20 strictly correlated electrons in a dome-shaped dot with a power-law core

In the continuous plane, 20 electrons have a density ρ that is the sum of a part ∝ (1 + r²/4)⁻⁵, holding 4, and a part ∝ (1 − r²/100) for r < 10, holding 16. Pairs at distance d repel with w = 1/d. V is the least mean repulsion of any plan, a joint distribution of the 20 positions with density ρ.

Bounds on V and on integrals are rounded outwards (lower ones down, upper ones up), and percentages come from the printed numbers unless stated otherwise. The tangent's constant term is rounded down.

For a closed-form bound, project each position stereographically to a unit vector X in three dimensions, with r = 2.8 on the equator. Then 1/d = cc′/|X − X′| for c² = 5.6/(7.84 + r²). By its tangent in |X − X′|² near 1.45², 1/|X − X′| is at least 0.7064 + 0.328 X·X′. The pair sums are squares of Σc and ΣcX less self-terms, and a mean square is at least the squared mean. With ∫ρc ≥ 10.00, ∫ρc² ≤ 5.779 and |∫ρcX| ≥ 0.46, this gives V ≥ ½[0.7064(10.00² − 5.779) + 0.328(0.46² − 5.779)] ≥ 32.3.

Upper bounds. The mean number N(r) within r is 1, 2, … at r = 0.518, 0.801, 1.10, 1.48, 2.00, 2.59, 3.16, 3.67, 4.14, 4.58, 5.00, 5.41, 5.82, 6.23, 6.64, 7.07, 7.53, 8.04, 8.66. Cut ρ into 2000 thin annuli of equal weight, deal them into 100 equally likely configurations, optimize each one's angles and rotate it at random. Placing electrons at N(r) = t, 1 + t, 2 + t, … for 0 < t < 1 gives V ≤ 38.1738, the zigzag t, 2 − t, 2 + t, 4 − t, 4 + t, … gives 38.0796, and annealing the deal gives 38.0453 (14 s).

Lower bounds. Suppose w ≥ g = u(r) + u(r′) + Σ_{l≤L} K_l(r, r′) cos lθ at all radii and mutual angles θ, where each kernel K_l is positive semidefinite. Summed over all pairs and self-pairs, its term is a sum of squared multipole moments, which average at least those of ρ (zero for l > 0). So V ≥ 19∫ρu + ½∬ρρK₀ − ½Σ∫ρK_l(r, r). A semidefinite program finds g in 20 radial splines, and interval arithmetic checks it everywhere, lowering it slightly where needed. Gaps to the best plan are relative to its repulsion:
L | unknowns | V ≥ | gap | time | g at r = r′ = 4.6
0 | 210 | 28.2711 | 26% | 5 s | 0.109
1 | 420 | 34.7135 | 8.8% | 9 s | 0.153 + 0.066 cos θ
2 | 630 | 36.7364 | 3.4% | 12 s | 0.179 + 0.103 cos θ + 0.033 cos 2θ
3 | 840 | 37.5019 | 1.4% | 14 s | 0.197 + 0.129 cos θ + 0.053 cos 2θ + 0.018 cos 3θ
4 | 1050 | 37.8138 | 0.61% | 17 s | 0.208 + 0.146 cos θ + 0.067 cos 2θ + 0.028 cos 3θ + 0.009 cos 4θ
6 | 1470 | 37.9985 | 0.12% | 21 s | 0.219 + 0.165 cos θ + 0.082 cos 2θ + 0.040 cos 3θ + 0.018 cos 4θ + 0.007 cos 5θ + 0.002 cos 6θ
8 | 1890 | 38.0155 | 0.078% | 30 s | 0.221 + 0.168 cos θ + 0.085 cos 2θ + 0.043 cos 3θ + 0.020 cos 4θ + 0.009 cos 5θ + 0.003 cos 6θ + 0.001 cos 7θ
12 | 2730 | 38.0160 | 0.077% | 62 s | 0.221 + 0.168 cos θ + 0.085 cos 2θ + 0.043 cos 3θ + 0.020 cos 4θ + 0.009 cos 5θ + 0.003 cos 6θ + 0.001 cos 7θ
Terms of g under 0.0005 in size are left out.

So 38.0160 ≤ V ≤ 38.0453. What follows is uncertified. In the best plan, multipole fluctuations account for 8% of the unrounded gap (l = 1), 4% (l = 2), 5% (l = 3), 4% (l = 4), 3% (l = 5), 3% (l = 6) and 2% (l = 8). The rest is any other l, w − g on the plan's pairs, and discretization.

The bound's derivative approximates the Kantorovich potential v = δV/δρ; a trap −v would balance the repulsion. The last three columns are averages over the best plan, for an electron at r and for the count within r:
r | N(r) | ρ | v − v(9.4) | r² × outward force | distance to nearest neighbour | count's variance
0.22 | 0.20 | 1.3 | 5.53 | 0.04 | 0.99 | 0.2
0.39 | 0.60 | 1.2 | 5.36 | 0.18 | 0.98 | 0.2
1 | 2.68 | 0.52 | 4.40 | 1.60 | 1.1 | 0.3
1.9 | 4.83 | 0.15 | 3.23 | 3.73 | 1.6 | 0.1
3.1 | 6.90 | 0.095 | 2.30 | 5.72 | 2.4 | 0.1
4.1 | 8.92 | 0.085 | 1.78 | 7.70 | 3.1 | 0.4
5 | 11.00 | 0.076 | 1.40 | 10.10 | 3.3 | 0.8
5.9 | 13.20 | 0.066 | 1.05 | 13.17 | 3.6 | 0.5
6.7 | 15.14 | 0.056 | 0.763 | 15.50 | 3.7 | 0.8
7.7 | 17.35 | 0.041 | 0.442 | 17.53 | 4.1 | 0.3
9 | 19.42 | 0.019 | 0.0950 | 19.29 | 4.8 | 0.5
9.4 | 19.78 | 0.012 | 0 | 19.53 | 4.8 | 0.2

How closely the rounded series for g follow w at r = r′ = 4.6 (rounded and not yet lowered, they can slightly exceed it):
θ | w | L = 1 | L = 2 | L = 4 | L = 12
15° | 0.833 | 0.217 | 0.307 | 0.431 | 0.499
30° | 0.420 | 0.210 | 0.285 | 0.363 | 0.387
45° | 0.284 | 0.200 | 0.252 | 0.282 | 0.284
60° | 0.217 | 0.186 | 0.214 | 0.215 | 0.218
75° | 0.179 | 0.170 | 0.177 | 0.172 | 0.178
90° | 0.154 | 0.153 | 0.146 | 0.150 | 0.153
105° | 0.137 | 0.136 | 0.124 | 0.136 | 0.137
120° | 0.126 | 0.120 | 0.111 | 0.125 | 0.126
150° | 0.113 | 0.096 | 0.106 | 0.111 | 0.114
180° | 0.109 | 0.087 | 0.109 | 0.110 | 0.108

Each program's dual is a relaxed pair distribution. In any plan 20 + 2⟨Σ_{i<j} cos lθ⟩ is a mean square, but these distributions need to keep it nonnegative only for l ≤ L:
l | L = 1 | L = 2 | L = 4 | L = 12 | plan
1 | 0.3 | 0.1 | 0.3 | 0.3 | 0.3
2 | −348 | 1.6 | 0.5 | 1.0 | 1.0
3 | 74 | −319 | 2.7 | 1.0 | 1.4
4 | 365 | 95 | 2.2 | 8 | 6
5 | −66 | 40 | −196 | 11 | 13
6 | −290 | 302 | 105 | 23 | 17